Frustrating spins 1 on a 9-site fragment of the face-centred cubic lattice

All 9 sites have spin s = 1. H = Σ J Sᵢ·Sⱼ over 15 bonds:
J = 1 on 1–3, 2–3, 2–6, 3–7, 4–8, 5–6, 5–8, 6–7, 6–9, 8–9
J = x on 1–4, 2–5, 2–7, 5–9, 7–9
As x rises from 0, bound the first point x* at which the ground state's total spin changes.

Bounds are rounded outwards (lower ones down, upper ones up), and the intercepts and slopes of the states' lines are rounded up. Percentages come from the printed bounds.

Write H = A + xB. For x ≤ 0, Lieb–Mattis applies to the sublattices {1,2,4,5,7,9} and {3,6,8}, of spins 6×1 = 6 and 3×1 = 3, so S = 3. Let E be the lowest energy with S = 3, and F that of the other 9 sectors. Certified diagonalization (0.5 s) gives, at x = 0:
S | multiplets | energy ≥ | slope ⟨B⟩ ≤
0 | 232 | −10.941 | 0.672
1 | 603 | −11.647 | 1.276
2 | 750 | −12.247 | 2.430
3 | 672 | −12.761 | 4.569
4 | 468 | −10.365 | 4.736
5 | 258 | −7.520 | 4.797
6 | 111 | −4.096 | 4.889
The 3 sectors left out have energy ≥ −0.128.

Split B into solvable pieces, with S(…) summing spins:
  S(2,9)·S(5,7) ≥ −2×(2 + 1) = −6
  S₁·S₄ ≥ −1×(1 + 1) = −2
So B ≥ −6 − 2 = −8. By Weyl, F ≥ −12.247 − 8x while E's state at x = 0 gives E ≤ −12.76 + 4.569x, so x* ≥ 0.513/12.569 ≥ 0.0408.

E and F are concave, so they lie above their chords and below their states' lines ⟨A⟩ + x⟨B⟩. The spin holds while one of E's lines is under F's chords, and has changed once one of F's lines is under E's chords. A coarse scan first finds the spin changed at x = 0.5, so start there.
x = 0.5: E ≥ −10.562 with line −12.641 + 4.161x, and F ≥ −11.266 (S = 1) with line −11.378 + 0.228x.
  −12.76 + 4.569x minus F's chord is −0.513 at 0 and 0.7905 at 0.5, so x* ≥ 0.5×0.513/1.3035 ≥ 0.196.
  S = 2's line from x = 0, −12.246 + 2.43x, minus E's chord is 0.515 at 0 and −0.469 at 0.5, so x* ≤ 0.5×0.515/0.984 ≤ 0.262.
x = 0.23: E ≥ −11.725 with line −12.743 + 4.431x, and F ≥ −11.706 (S = 2) with line −12.227 + 2.271x.
  [0, 0.23] is safe: at worst, at 0.23, −11.723 < −11.706.
  −12.743 + 4.431x minus F's chord is −0.01787 at 0.23 and 0.7385 at 0.5, so x* ≥ 0.23 + 0.27×0.01787/0.75637 ≥ 0.2363.
  −12.227 + 2.271x minus E's chord is 0.02033 at 0.23 and −0.5295 at 0.5, so x* ≤ 0.23 + 0.27×0.02033/0.54983 ≤ 0.2400.
x = 0.242: E ≥ −11.6716 with line −12.7416 + 4.4219x, and F ≥ −11.6779 (S = 2) with line −12.225 + 2.2612x.
  −12.7416 + 4.4219x minus F's chord is −0.018563 at 0.23 and 0.0063998 at 0.242, so x* ≥ 0.23 + 0.012×0.018563/0.0249628 ≥ 0.2389.
  −12.225 + 2.2612x minus E's chord is 0.020076 at 0.23 and −0.0061896 at 0.242, so x* ≤ 0.23 + 0.012×0.020076/0.0262656 ≤ 0.2392.

So 0.2389 ≤ x* ≤ 0.2392. The width is 0.13% of the lower end, and Weyl's bound reached 17% of that end. To first order in x, S = 2 would cross at (−12.247 + 12.761)/(4.569 − 2.43) ≈ 0.240. Classical spins start to cant near 0.211. Further diagonalization finds a ground state with S = 2 at x = 0.24; S = 1 at x = 0.5; S = 0 at x = 1, 1.5 and 2; S = 1 at x = 3, 5 and 10.